The spin of six strongly repelling electrons on a seven-site cluster with 13 bonds

The seven sites have one orbital each, and the 13 bonds are 1–2–…–7, 1–3, 1–4, 1–6, 1–7, 2–5, 2–6 and 4–6. The Hamiltonian is H = −t Σ hᵢⱼ + U Σ nᵢ↑nᵢ↓, where hᵢⱼ = Σσ (c†ᵢσ cⱼσ + h.c.) hops along a bond. Here t = 1, so energies are in units of t.

This finite Hubbard model holds six electrons, and E(S) is its lowest energy with total spin S. Which spin does the ground state have at large U, and from which U on can that be proved?

Each U that suffices for the proof is rounded up, as are bounds marked ≤. Ratios come from the printed numbers.

The one-electron levels are −3.9278, −0.6849, −0.6180, 0, 1.2689, 1.6180 and 2.3438. The fully polarized state fills the lowest six, for an energy of −2.3438 at any U. There is one hole, and the product of the matrix elements −t is negative around the loop through sites 1, 2 and 3, so Nagaoka's sign condition fails. Let T be the hopping, P project on states with no doubly occupied site, and Q = 1 − P. At U = ∞ only PTP is left.

S | multiplets in P | in Q | lowest of T | lowest of PTP
0 | 35 | 455 | −10.4614 | −3.0581
1 | 63 | 525 | −9.8434 | −3.1310
2 | 35 | 105 | −7.8896 | −2.9896
3 | 7 | 0 | −2.3438 | −2.3438

The triplet wins at U = ∞, and since that state feels no repulsion, its energy E* ≈ −3.1310 is an upper bound at every U. For another spin, let γ be the height of PTP above E*, and κ the depth of T below E*, so that Q(H − E*)Q ≥ U − κ. With B = QTP, the Schur complement shows that this spin lies above E* once U > κ + ‖B(PTP − E*)⁻¹B†‖, and more crudely once U > κ + ‖B‖²/γ. For S = 0 the crude value is about 7.3304 + 27.22/0.0729. Keeping all of QHQ gives the exact U at which the spin passes E*. Each value is rounded up and verified (0.2 s in all), and covers every larger U. S = 3 has no states in Q, and stays above E*.

S | κ | γ | ‖B‖² | U that suffices: crude | with the resolvent | with all of QHQ
0 | 7.3304 | 0.0729 | 27.22 | 381 | 304 | 296
2 | 4.7586 | 0.1414 | 17.54 | 129 | 125 | 119

So the ground state is a triplet for every U ≥ 296. The crude test asks for 1.29 times that, and the resolvent for 1.03 times. The triplet's own energy is lower at finite U, and an upper bound found at one U holds for all smaller U. Using it in place of E* extends the proof a step at a time.

from U | E(1) ≤ | first other spin to reach it | proved down to U
296 | −3.2086 | 0 | 143
143 | −3.2911 | 0 | 91.7
91.7 | −3.3797 | 0 | 66.9
66.9 | −3.4704 | 0 | 53.9
53.9 | −3.5504 | 0 | 45.9
45.9 | −3.6216 | 0 | 40.5
40.5 | −3.6849 | 0 | 36.7
36.7 | −3.7402 | 0 | 33.8

Together these prove S = 1 for all U ≥ 33.8, where we stop. Uncertified values of E(S) − E*, for the spins that depend on U, are:

U | S = 0 | S = 1 | S = 2
10 | −2.027 | −1.973 | −1.360
20 | −1.075 | −1.081 | −0.664
50 | −0.375 | −0.451 | −0.191
100 | −0.141 | −0.228 | −0.026
200 | −0.035 | −0.115 | 0.057
500 | 0.030 | −0.046 | 0.108
1000 | 0.051 | −0.023 | 0.124

Other electron numbers N < 7 go the same way.

N | E* | other S | κ | γ | ‖B‖² | U with the resolvent | with all of QHQ
2 | −6.4301 (S = 0) | 1 | −1.8174 | 1.8174 | 0.00 | 0 | 0
3 | −6.5754 (S = 1/2) | 3/2 | −1.3447 | 1.3447 | 0.00 | 0 | 0
4 | −6.1521 (S = 1) | 0 | 3.0733 | 0.2626 | 22.67 | 60.8 | 53.7
4 | the same | 2 | −0.9214 | 0.9214 | 0.00 | 0 | 0
5 | −4.9411 (S = 3/2) | 1/2 | 4.9023 | 0.1930 | 24.24 | 117 | 110
5 | the same | 5/2 | −0.9793 | 0.9793 | 0.00 | 0 | 0